Relaxation rate of a facilitated spin chain with a softened constraint

In equilibrium the sites of an infinite chain independently hold 0 or 1, with probabilities 2/3 and 1/3. Site i is redrawn at rate 1 if at least one of the sets {i + 1} and {i + 2} holds only 1's, and at rate 1/100 otherwise. Bound the generator's gap Δ.

All bounds are rounded outwards (lower ones down, upper ones up). The percentage width comes from the printed bounds, as does the percentage after “at least”, which is rounded down.

Minus the generator is H = Σhᵢ, where hᵢ = g(1 − average over site i), and the rate g depends on the context, which is written with a dot for that site. Comparison with independent sites gives Δ ≥ 1/100.

On 2 free sites (in parentheses) between fixed ones, the nonzero blocks of H are
(00,01,10,11)00: [[2,−1,−1,0], [−2,102,0,−100], [−2,0,3,−1], [0,−200,−2,202]]/300, characteristic polynomial x(100x − 1)(5000x² − 5100x + 67), eigenvalues 0, 1/100, 0.0133, 1.01
(00,01,10,11)01: [[101,−100,−1,0], [−200,300,0,−100], [−2,0,102,−100], [0,−200,−200,400]]/300, characteristic polynomial x(x − 1)(100x² − 201x + 35), eigenvalues 0, 0.193, 1, 1.82
(00,01,10,11)10 (and 1 more with this spectrum): [[2,−1,−1,0], [−2,3,0,−1], [−2,0,3,−1], [0,−2,−2,4]]/3, eigenvalues 0, 1 (×2), 2

On 3 free sites, the slowest blocks of H are
(000,001,010,011,100,101,110,111)00: [[3,−1,−1,0,−1,0,0,0], [−2,202,0,−100,0,−100,0,0], [−2,0,103,−1,0,0,−100,0], [0,−200,−2,302,0,0,0,−100], [−2,0,0,0,4,−1,−1,0], [0,−200,0,0,−2,302,0,−100], [0,0,−200,0,−2,0,203,−1], [0,0,0,−200,0,−200,−2,402]]/300, eigenvalues 0, 1/100, 0.0133, 0.0166, 1.01, …
(000,001,010,011,100,101,110,111)01: [[102,−100,−1,0,−1,0,0,0], [−200,400,0,−100,0,−100,0,0], [−2,0,202,−100,0,0,−100,0], [0,−200,−200,500,0,0,0,−100], [−2,0,0,0,103,−100,−1,0], [0,−200,0,0,−200,500,0,−100], [0,0,−200,0,−2,0,302,−100], [0,0,0,−200,0,−200,−200,600]]/300, characteristic polynomial x(x − 1)(100x² − 201x + 35)(5000x⁴ − 30100x³ + 58867x² − 40857x + 6320), eigenvalues 0, 0.193, 0.213, 1, 1.12, …

Upper bounds. A test function Σₓe^(ikx)uₓ gives Δ ≤ f/S, its Dirichlet form over its variance, per site. Below, [w] is 1 where the string w occurs and 0 elsewhere. For u = [000000] at k = 0, f sums probability × rate × |change|² over one direction of each move that contributes: 00000(1→0)00000 0.00578 × 1/150 × 36; 00000(1→0)00001 0.00289 × 1/150 × 25; 00000(1→0)0001 256/59049 × 1/150 × 16; 00000(1→0)001 128/19683 × 1/150 × 9; 00000(1→0)01 64/6561 × 2/3 × 4; 00000(1→0)1 32/2187 × 2/3 × 1; 10000(1→0)00000 0.00289 × 1/150 × 25; 10000(1→0)00001 0.00145 × 1/150 × 16; 10000(1→0)0001 128/59049 × 1/150 × 9; 10000(1→0)001 64/19683 × 1/150 × 4; 10000(1→0)01 32/6561 × 2/3 × 1; 1000(1→0)00000 256/59049 × 1/150 × 16; 1000(1→0)00001 128/59049 × 1/150 × 9; 1000(1→0)0001 64/19683 × 1/150 × 4; 1000(1→0)001 32/6561 × 1/150 × 1; 100(1→0)00000 128/19683 × 1/150 × 9; 100(1→0)00001 64/19683 × 1/150 × 4; 100(1→0)0001 32/6561 × 1/150 × 1; 10(1→0)00000 64/6561 × 1/150 × 4; 10(1→0)00001 32/6561 × 1/150 × 1; 1(1→0)00000 32/2187 × 1/150 × 1. S is the Fourier sum of the covariances at all distances, and both come from unrounded values. The best few distinct bounds from each length of string, with k the best multiple of π/2 or π/3 for each u:
u | mean | covariance at distance 0, 1, … | k | S | f | Δ ≤
[0] | 2/3 | 2/9 | 0 | 2/9 | 28/225 | 14/25
[00] | 4/9 | 20/81, 8/81 | 0 | 4/9 | 406/2025 | 203/450
[10] | 2/9 | 14/81, −4/81 | π | 22/81 | 254/2025 | 127/275
[000] | 8/27 | 152/729, 80/729, 32/729 | 0 | 376/729 | 0.137 | 0.266
[100] | 4/27 | 92/729, −16/729, −16/729 | π/2 | 124/729 | 836/18225 | 209/775
[0000] | 16/81 | 1040/6561, 608/6561, 320/6561, 128/6561 | 0 | 3152/6561 | 0.0937 | 0.196
[00000] | 32/243 | 0.114, 0.0704, 0.0412, 0.0217, … | 0 | 0.398 | 0.0643 | 0.162
[000000] | 64/729 | 0.0801, 0.0508, 0.0313, 0.0183, … | 0 | 0.308 | 0.0442 | 0.144
Optimizing u on 2, 3, 7, 9 sites (2, 4, 64, 256 parameters, 0.3 s) gives Δ ≤ 0.45111, 0.232, 0.111, 0.0964.

Lower bounds. Let εₘ be the least nonzero level of m consecutive terms with the worst fixed boundary. Terms more than 2 apart commute, so their products are ≥ 0, and ‖h‖ ≤ 1. Squaring the block and adding its translates, as Knabe did, then gives Δ ≥ (mεₘ − 2²)/(m − 2), which no length below makes positive. More flexibly, a semidefinite program makes Σᵢⱼhᵢhⱼ/(m − |i − j|) − γΣhᵢ/m + Y⊗1 − 1⊗Y ≥ 0 on the block, where Y acts on the excited states of m − 1 terms, within each class of strings that they connect. Over all translates Y cancels and only distant products are missing, so H² ≥ γH and Δ ≥ γ.
m | largest matrix | εₘ ≥ | that boundary | unknowns in Y | γ | seconds
3 | 8 | 1/100 | …00 | 24 | fails (≈ −0.42) | 0.01
4 | 16 | 1/100 | …00 | 112 | fails (≈ −0.18) | 0.02
5 | 32 | 1/100 | …00 | 480 | 0.0111 | 0.09
6 | 64 | 1/100 | …00 | 1984 | 0.0320 | 2
7 | 128 | 0.0099999 | …00 | 8064 | 0.0401 | 76
8 | 256 | 0.0099999 | …00 | – | not run | 0.1

What mattered at m = 6. Each version of that inequality is limited by a worst block state (uncertified), whose products at distance 0, 1, … add up to about the best γ, in units of its energy. With Y = 0 it has ≈0, ≈0, ≈0, 42, 6, 52% of its energy on successive terms, whereas Y forces equal shares.
version | % of its energy in the leading contexts | products by distance | γ
Y = 0 | ·01: 87, ·10: 6, ·00: 5, ·11: 2 | 0.945, −0.081, −0.995, ≈0, ≈0, ≈0 | none
no products beyond distance 2 | ·01: 55, ·00: 22, ·10: 16, ·11: 7 | 0.784, −0.162, −0.799 | none
full | ·00: 74, ·01: 19, ·10: 5, ·11: 2 | 0.2706, −0.0492, −0.2360, 0.0209, 0.0200, 0.0058 | 0.0320

So 0.0401 ≤ Δ ≤ 0.0964, a width of 58% of the upper bound. The level ε₈ ≤ 0.0100001, with ≈0, ≈0, ≈0, ≈0, ≈0, ≈0, ≈0, 100% of its energy on successive terms, lies at least 75% below Δ: the ends put it inside the bulk gap.